Proving Temple's hypothesis for ¹A₁, ³A₁ and ³B₂ in He₃H⁵⁺ (triangle with a long tail, R = 1.25 bohr)

Two electrons move in the continuum around fixed nuclei: He(1), He(2) and He(3) form an equilateral triangle of side R, and H is a distance 2R beyond He(3), on the line from the triangle's centre, where R = 1.25. In atomic units Ĥ = h₁ + h₂ + 1/r₁₂, with h = −∇²/2 − 2/r_He(1) − 2/r_He(2) − 2/r_He(3) − 1/r_H. Energies omit the nuclear repulsion, 3·4/1.25 + 2/2.5 + 2·2/3.637 ≈ 11.500. The point group is C2v, with He(1) at (0, 0.63, −0.82), He(2) at (0, −0.63, −0.82), He(3) at (0, 0, 0.26) and H at (0, 0, 2.76). In each of the sectors ¹A₁ (totally symmetric), ³A₁ and ³B₂ (transforming like y), the levels are E₀ ≤ E₁ ≤ …, with each multiplet counted once. How much repulsion must a bound on E₁ keep for Temple's inequality to bound E₀?

Bounds are rounded outwards (lower ones and ρ down, upper ones up). Gaps and widths come from the printed numbers, and the gaps are rounded up.

For a normalized ψ of K symmetrized correlated Gaussians, λ = ⟨Ĥ⟩ is an upper bound and r = (Ĥ − λ)ψ is the residual. If λ < ρ ≤ E₁, then (Ĥ − E₀)(Ĥ − ρ) ≥ 0, which gives Temple's E₀ ≥ λ − ‖r‖²/(ρ − λ). Even with half its kinetic energy, h is certified to stay above −8.7. So with T the electrons' kinetic energy and any s > 0, Ĥ + c ≥ (T + s)/2 for c = 17.4 + s/2. Dividing the product by Ĥ + c discounts the residual's short wavelengths, and gives the weighted bound E₀ ≥ λ − μ(ρ + c)/(ρ − λ) for a certified μ ≥ 2⟨r|(T + s)⁻¹|r⟩. Both norms are rounded up far enough to cover the rounding of λ.

The states of h below −1.74 are counted by the eigenvalues above 1 of its Birman–Schwinger kernel. Expanding that in 1540 Sturmians, with a bound on the rest, shows that eigenvalue number 15 is at most 0.962, so there are only 14: 7×a₁ + 3×b₂ + 3×b₁ + a₂. Gaussian orbitals |i⟩ approximate those, and 2×b₂ + 4×a₁ + 2×b₁ + a₂ more, marked °, allow for correlation. Bounds on their residuals prove h ≥ Σ eᵢ|i⟩⟨i| − 1.74(1 − P), where P projects on all 23. These are the main ones used below, with their radius about the centre of charge, their mean inverse distance from each kind of centre (which shows where they sit) and their e:

orbital | √⟨r²⟩ | ⟨1/r_He(1)⟩ | ⟨1/r_He(3)⟩ | ⟨1/r_H⟩ | e
1a₁ | 0.941 | 1.32 | 1.40 | 0.32 | −6.281
2a₁ | 1.07 | 1.05 | 1.73 | 0.36 | −4.643
1b₂ | 1.26 | 1.52 | 0.80 | 0.28 | −4.570
3a₁ | 2.0 | 0.57 | 0.71 | 0.49 | −2.801
2b₂ | 1.7 | 0.69 | 0.76 | 0.37 | −2.534
4a₁ | 2.0 | 0.66 | 0.64 | 0.44 | −2.465
5a₁ | 2.5 | 0.58 | 0.55 | 0.57 | −2.373
3b₂ | 2.6 | 0.58 | 0.47 | 0.24 | −2.039
7a₁ | 2.9 | 0.43 | 0.54 | 0.75 | −1.817
8a₁° | 1.9 | 0.81 | 0.97 | 0.34 | −1.372
11a₁° | 1.9 | 0.79 | 1.47 | 0.37 | −0.873
5b₂° | 2.1 | 1.09 | 0.70 | 0.26 | −0.745

Without repulsion a configuration has its bare energy, the sum of its e. A state with an electron outside P is only known to lie above −6.281 − 1.74 = −8.021, a ceiling on every bound from these orbitals. Bazley's projection restores part of the repulsion: by Cauchy–Schwarz, 1/r₁₂ is at least the operator that is (Q r₁₂ Q)⁻¹ on a set Q of configurations and 0 elsewhere, so that replacement lowers every level. A bound is set either by an eigenvalue of the matrix inside Q or by something left outside. Q starts from the lowest two configurations. Each later step adds the lowest one outside if that holds the bound down, and otherwise the one that gains most at that step. The first few give a certificate: with their bare energies D on a diagonal and a rounded matrix M ≥ Q r₁₂ Q, completing squares in D + M⁻¹ − x leaves as many negative ones as there are eigenvalues below x. That is done with the exact M⁻¹ and shown rounded, without terms under 0.0005, and rounding M and x can leave it a little below the table's row for the same configurations. The conclusions use each table's last row, and not these short certificates. Each table also shows how far below λ the two bounds on E₀ fall with that ρ, rounded up.

¹A₁ has 11·12/2 (a₁⊗a₁) + 5·6/2 (b₂⊗b₂) + 5·6/2 (b₁⊗b₁) + 2·3/2 (a₂⊗a₂) = 99 configurations. With K = 256 (44 s), λ = −11.4597195, ‖r‖² = 0.123, s = 2, c = 18.4 and μ = 5.53×10⁻⁶.

added to Q | its bare energy | ρ set by | ρ | ρ − λ | Temple gap | weighted gap
nothing |  | 1a₁ 2a₁ | −10.924 | 0.5357195 | 0.230 | 0.0000772
(1a₁)² | −6.281 − 6.281 = −12.562 | 1a₁ 2a₁ | −10.924 | 0.5357195 | 0.230 | 0.0000772
1a₁ 2a₁ | −6.281 − 4.643 = −10.924 | Q's matrix | −9.958 | 1.5017195 | 0.0820 | 0.0000311
1a₁ 5a₁ | −6.281 − 2.373 = −8.654 | Q's matrix | −9.947 | 1.5127195 | 0.0814 | 0.0000310
1a₁ 11a₁° | −6.281 − 0.873 = −7.154 | Q's matrix | −9.934 | 1.5257195 | 0.0807 | 0.0000307
1a₁ 7a₁ | −6.281 − 1.817 = −8.098 | Q's matrix | −9.922 | 1.5377195 | 0.0800 | 0.0000305
(1b₂)² | −4.570 − 4.570 = −9.140 | Q's matrix | −9.913 | 1.5467195 | 0.0796 | 0.0000304
all 99 |  | Q's matrix | −9.828 | 1.6317195 | 0.0754 | 0.0000291

Dropping the repulsion already gives ρ > λ. For the first three, with x = −9.948:

rows of M | rows of M⁻¹, to four decimals | diagonal of D + M⁻¹ − x
1.090  −0.005  0.086 | 0.9200  −0.0016  −0.0329 | −1.6940
−0.005  1.035  −0.191 | −0.0016  0.9805  0.0777 | 0.0045
0.086  −0.191  2.413 | −0.0329  0.0777  0.4217 | 1.7157

The quadratic form is about 1.716(v₃ − 0.019v₁ + 0.045v₂)² − 1.695v₁² + 0.0010v₂². Outside Q nothing is below (2a₁)² at −9.286, so E₁ ≥ −9.948, against the table's −9.947.

³A₁ has 11·10/2 (a₁⊗a₁) + 5·4/2 (b₂⊗b₂) + 5·4/2 (b₁⊗b₁) + 2·1/2 (a₂⊗a₂) = 76 configurations. With K = 256 (51 s), λ = −10.1694899, ‖r‖² = 0.137, s = 5, c = 19.9 and μ = 7.33×10⁻⁶.

added to Q | its bare energy | ρ set by | ρ | ρ − λ | Temple gap | weighted gap
nothing |  | 1a₁ 3a₁ | −9.082 | 1.0874899 | 0.126 | 0.0000730
1a₁ 2a₁ | −6.281 − 4.643 = −10.924 | 1a₁ 3a₁ | −9.082 | 1.0874899 | 0.126 | 0.0000730
1a₁ 3a₁ | −6.281 − 2.801 = −9.082 | 1a₁ 4a₁ | −8.746 | 1.4234899 | 0.0963 | 0.0000575
1a₁ 4a₁ | −6.281 − 2.465 = −8.746 | 1a₁ 5a₁ | −8.654 | 1.5154899 | 0.0904 | 0.0000544
1a₁ 5a₁ | −6.281 − 2.373 = −8.654 | Q's matrix | −8.613 | 1.5564899 | 0.0881 | 0.0000532
1a₁ 8a₁° | −6.281 − 1.372 = −7.653 | Q's matrix | −8.603 | 1.5664899 | 0.0875 | 0.0000529
1a₁ 7a₁ | −6.281 − 1.817 = −8.098 | Q's matrix | −8.594 | 1.5754899 | 0.0870 | 0.0000527
all 76 |  | Q's matrix | −8.574 | 1.5954899 | 0.0859 | 0.0000521

Dropping the repulsion already gives ρ > λ. For the first three, with x = −8.613:

rows of M | rows of M⁻¹, to four decimals | diagonal of D + M⁻¹ − x
1.473  −0.066  0.016 | 0.6799  0.0208  −0.0040 | −1.6311
−0.066  2.129  −0.137 | 0.0208  0.4724  0.0319 | 0.0034
0.016  −0.137  2.018 | −0.0040  0.0319  0.4977 | 0.3647

The quadratic form is about −1.631(v₁ − 0.013v₂ + 0.002v₃)² + 0.365(v₃ + 0.087v₂)² + 0.0009v₂². Outside Q nothing is below 1a₁ 5a₁ at −8.654, so E₁ ≥ −8.654.

³B₂ has 11·5 (a₁⊗b₂) + 5·2 (b₁⊗a₂) = 65 configurations. With K = 256 (45 s), λ = −10.0948249, ‖r‖² = 0.108, s = 5, c = 19.9 and μ = 4.52×10⁻⁶.

added to Q | its bare energy | ρ set by | ρ | ρ − λ | Temple gap | weighted gap
nothing |  | 2a₁ 1b₂ | −9.213 | 0.8818249 | 0.123 | 0.0000548
1a₁ 1b₂ | −6.281 − 4.570 = −10.851 | 2a₁ 1b₂ | −9.213 | 0.8818249 | 0.123 | 0.0000548
2a₁ 1b₂ | −4.643 − 4.570 = −9.213 | 1a₁ 2b₂ | −8.815 | 1.2798249 | 0.0844 | 0.0000392
1a₁ 2b₂ | −6.281 − 2.534 = −8.815 | Q's matrix | −8.558 | 1.5368249 | 0.0703 | 0.0000334
2a₁ 3b₂ | −4.643 − 2.039 = −6.682 | Q's matrix | −8.549 | 1.5458249 | 0.0699 | 0.0000332
2a₁ 5b₂° | −4.643 − 0.745 = −5.388 | Q's matrix | −8.540 | 1.5548249 | 0.0695 | 0.0000331
1b₂ 11a₁° | −4.570 − 0.873 = −5.443 | Q's matrix | −8.535 | 1.5598249 | 0.0693 | 0.0000330
all 65 |  | Q's matrix | −8.502 | 1.5928249 | 0.0679 | 0.0000324

Dropping the repulsion already gives ρ > λ. For the first three, with x = −8.559:

rows of M | rows of M⁻¹, to four decimals | diagonal of D + M⁻¹ − x
1.467  −0.005  −0.081 | 0.6833  0.0023  0.0296 | −1.6087
−0.005  1.526  −0.003 | 0.0023  0.6553  0.0011 | 0.0013
−0.081  −0.003  1.873 | 0.0296  0.0011  0.5352 | 0.2792

The quadratic form is about −1.609(v₁ − 0.001v₂ − 0.018v₃)² + 0.280(v₃ + 0.004v₂)² + 0.0013v₂². Outside Q nothing is below 1a₁ 3b₂ at −8.320, so E₁ ≥ −8.559, against the table's −8.558.

Below, E₀ is enclosed by λ and the smallest gap. Separate Ritz calculations bound E₁ from above. The width of E₀'s enclosure is given relative to the ionization energy (the ion's ground energy, from a separate trial function, less this level's upper bound: −6.280 + 11.459 = 5.179 for ¹A₁, −6.280 + 10.169 = 3.889 for ³A₁, −6.280 + 10.094 = 3.814 for ³B₂).

sector | leading configurations of E₀ → E₁ (uncertified) | E₀ | width | E₁ | E₁ − E₀
¹A₁ | (1a₁)² (98%) → 1a₁ 2a₁ (95%) | [−11.4597486, −11.4597195] | 0.00056% | [−9.828, −9.747] | [1.631, 1.713]
³A₁ | 1a₁ 2a₁ (over 99%) → 1a₁ 3a₁ (94%) | [−10.1695420, −10.1694899] | 0.0013% | [−8.574, −8.564] | [1.595, 1.606]
³B₂ | 1a₁ 1b₂ (over 99%) → 2a₁ 1b₂ (99%) | [−10.0948573, −10.0948249] | 0.00085% | [−8.502, −8.484] | [1.592, 1.611]

The second Ritz value of ψ's Gaussians, −8.555 in ³A₁, is above E₁ and would be a false ρ. The lowest triplet is ³A₁, as the same methods give ³B₂ ≥ −10.0948573, ³B₁ ≥ −8.913 and at least −8.021 in every other sector.